Ground-state phase diagram of the lattice gas on the flattened diamond lattice

The infinite flattened diamond lattice has sites (0,0,0), (1,1,1), repeated with periods (0,0,4), (2,0,2) and (0,2,2), with metric R² = 7x² + 7y² + z². Each site has an occupation n = 0 or 1, and H = Σ V nᵢnⱼ + Σ W nᵢnⱼnₖ − Σ μ nᵢ, counting each pair once, with couplings labelled by symmetry class. W acts on every image of the triangle (0,0,0), (1,1,1), (2,0,2) (4 per site).

class | R² | example | pairs per site
1 | 15 | (0,0,0) to (1,1,1) | 2
2 | 16 | (0,0,0) to (0,0,4) | 1

Bound the ground-state energy per site, E₀, for all real V₁, V₂, W and μ.

With spatial averages θ = ⟨n⟩, P = ⟨nᵢnⱼ⟩ and T = ⟨nᵢnⱼnₖ⟩, the energy per site is E = −μθ + 2V₁P₁ + V₂P₂ + 4WT. An inequality that holds in every state of a small cluster can be averaged over all the cluster's symmetry images. That makes it a linear constraint on these moments in any configuration, periodic or not. Below, a, b, c, … are the values on a cluster's sites, in order, and brackets give the classes of their pairs.

On the pair a (0,0,0), b (0,0,4) [in class 2], L₁ = ⟨b(1−a)⟩ = θ − P₂ ≥ 0.
On the sites of L₁, L₂ = ⟨(1−a)(1−b)⟩ = 1 − 2θ + P₂ ≥ 0.
On (0,0,0), (1,1,1) [in class 1], L₃ = ⟨(1−a)(1−b)⟩ = 1 − 2θ + P₁ ≥ 0.
On the triangle a (0,0,0), b (1,1,1), c (2,0,2) [ab, bc in class 1; abc in T], ⟨ab(1−c) + bc(1−a)⟩ = 2P₁ − 2T, so L₄ = P₁ − T ≥ 0.
On the sites of L₄, L₅ = ⟨b(1−a)(1−c)⟩ = θ − 2P₁ + T ≥ 0.
On the tetrahedron a (0,0,0), b (1,1,1), c (2,0,2), d (0,0,4) [ab, bc in class 1; ad in 2; ac, cd in a further class 4, with R² = 32; abc in T], L₆ = ⟨ad(1−c) + c(1−a)(1−d) + 2(1−a)(1−b)(1−c)⟩ = 2 − 5θ + 4P₁ + P₂ − 2T ≥ 0.
On a (0,0,0), b (1,1,1), c (2,0,2), d (1,−1,3), e (0,0,4), add these lines, whose means follow the arrows:
  −(b + d) → −2θ
  ab + de − (bc + cd) → 0, in class 1
  −2ae → −2P₂
  2bcd + abc + cde → 4T
Over 2⁵ states the least sum is −2, so L₇ = 1 − θ − P₂ + 2T ≥ 0.
On the sites of L₇, add:
  bc + cd → 2P₁
  ae → P₂
  −(abc + bcd + cde) → −3T
Over 2⁵ states the least sum is 0, so L₈ = 2P₁ + P₂ − 3T ≥ 0.
On a (0,0,−4), b (1,1,−3), c (2,0,−2), d (1,−1,−1), e (0,0,0), f (1,1,1), g (2,0,2), k (1,−1,3), l (0,0,4), m (1,1,5), add:
  −(e + f) → −2θ
  −(ab + bc + cd + de + fg + gk + kl + lm) → −8P₁
  ae + bf + cg + dk + el + fm → 6P₂
  abc + bcd + cde + def + efg + fgk + gkl + klm → 8T
Over 2¹⁰ states the least sum is −2, so L₉ = 1 − θ − 4P₁ + 3P₂ + 4T ≥ 0.
On the sites of L₉, add:
  −(a + b + c + d + e + f + g + k + l + m) → −10θ
  ab + bc + cd + de + fg + gk + kl + lm → 8P₁
  ae + bf + cg + dk + el + fm → 6P₂
  −(abc + bcd + cde + def + efg + fgk + gkl + klm) → −8T
Over 2¹⁰ states the least sum is −4, so L₁₀ = 2 − 5θ + 4P₁ + 3P₂ − 4T ≥ 0.

These, with the obvious P₂ ≥ 0 and T ≥ 0, enclose a polytope with 11 vertices. As E is linear, its least value at a vertex bounds E₀ from below.

vertex | k with Lₖ = 0 | θ | P₁ | P₂ | T | E
I | 1, 2, 3, 4, 5, 6, 8, 10 | 1 | 1 | 1 | 1 | 2V₁ + V₂ + 4W − μ
II | 1, 3, 4, 6, 7 | 1/2 | 0 | 1/2 | 0 | (V₂ − μ)/2
III | 1, 4, 5, 8 | 0 | 0 | 0 | 0 | 0
IV | 1, 3, 5, 7 | 3/4 | 1/2 | 3/4 | 1/4 | (4V₁ + 3V₂ + 4W − 3μ)/4
V | 2, 5, 8, 9, 10 | 1/2 | 3/8 | 0 | 1/4 | (3V₁ + 4W − 2μ)/4
VI | 1, 5, 7 | 1/2 | 1/4 | 1/2 | 0 | (V₁ + V₂ − μ)/2
VII | 2, 6, 9, 10 | 1/2 | 1/8 | 0 | 0 | (V₁ − 2μ)/4
VIII | 2, 3, 5, 7, 9 | 2/3 | 1/3 | 1/3 | 0 | (2V₁ + V₂ − 2μ)/3
IX | 5, 9 | 1/3 | 1/6 | 0 | 0 | (V₁ − μ)/3
X | 2, 3, 6 | 3/5 | 1/5 | 1/5 | 0 | (2V₁ + V₂ − 3μ)/5
XI | 4, 6, 8, 10 | 2/5 | 0 | 0 | 0 | −2μ/5

Periodic structures realize these:
I: the full lattice.
II: particles only where x ≡ 0 mod 2 (2-site cell, space group I-4m2).
III: the empty lattice.
IV: vacancies only where z ≡ 1 mod 4 (4-site cell, space group P-4m2).
V: particles only where x + y − z ≡ 0, 1 mod 8 (4-site cell, space group C2/m).
VI: particles only where z ≡ 0, 1 mod 4 (4-site cell, space group Pmma).
VII: particles only where x + y − z ≡ 0, 5 mod 8 (4-site cell, space group C2/m).
VIII: vacancies only where z ≡ 0 mod 3 (6-site cell, space group I4₁/amd).
IX: particles only where z ≡ 0, 1 mod 6 (6-site cell, space group Imma).
X: vacancies only where z ≡ 0, 2 mod 5 (10-site cell, space group I4₁/amd).
XI: particles only where z ≡ 0, 2 mod 5 (10-site cell, space group I4₁/amd).

As all 11 are realized, the bound is always exact. A realized vertex is a ground state wherever no adjacent vertex (in brackets) is lower, for example:
IX: μ ≥ V₁ (III), 5V₁ + 12W ≥ 2μ (V), V₁ + 2μ ≤ 0 (VII), V₁ + V₂ ≥ μ (VIII).
X: 4V₁ + 2V₂ + 10W ≥ μ (I), 3V₂ + μ ≥ 4V₁ (II), 2μ ≥ 3V₁ + 4V₂ (VII), 4V₁ + 2V₂ ≥ μ (VIII).
XI: 10V₁ + 5V₂ + 20W ≥ 3μ (I), 5V₂ ≥ μ (II), μ ≥ 0 (III), 15V₁ + 20W ≥ 2μ (V), 5V₁ ≥ 2μ (VII).

The last table starts from the box in which each moment has its own range, and admits the Lₖ by cluster size. It counts the region's vertices and those that a structure realizes. The searches whose results were kept took 0.3 s, with candidate clusters and inequalities already listed.

inequalities | vertices | realized | relative volume
none | 16 | 2 | 126
up to 2 sites | 12 | 3 | 26.2
up to 3 sites | 8 | 4 | 1.27
up to 4 sites | 11 | 7 | 1.19
up to 5 sites | 12 | 10 | 1.02
up to 10 sites | 11 | 11 | 1.00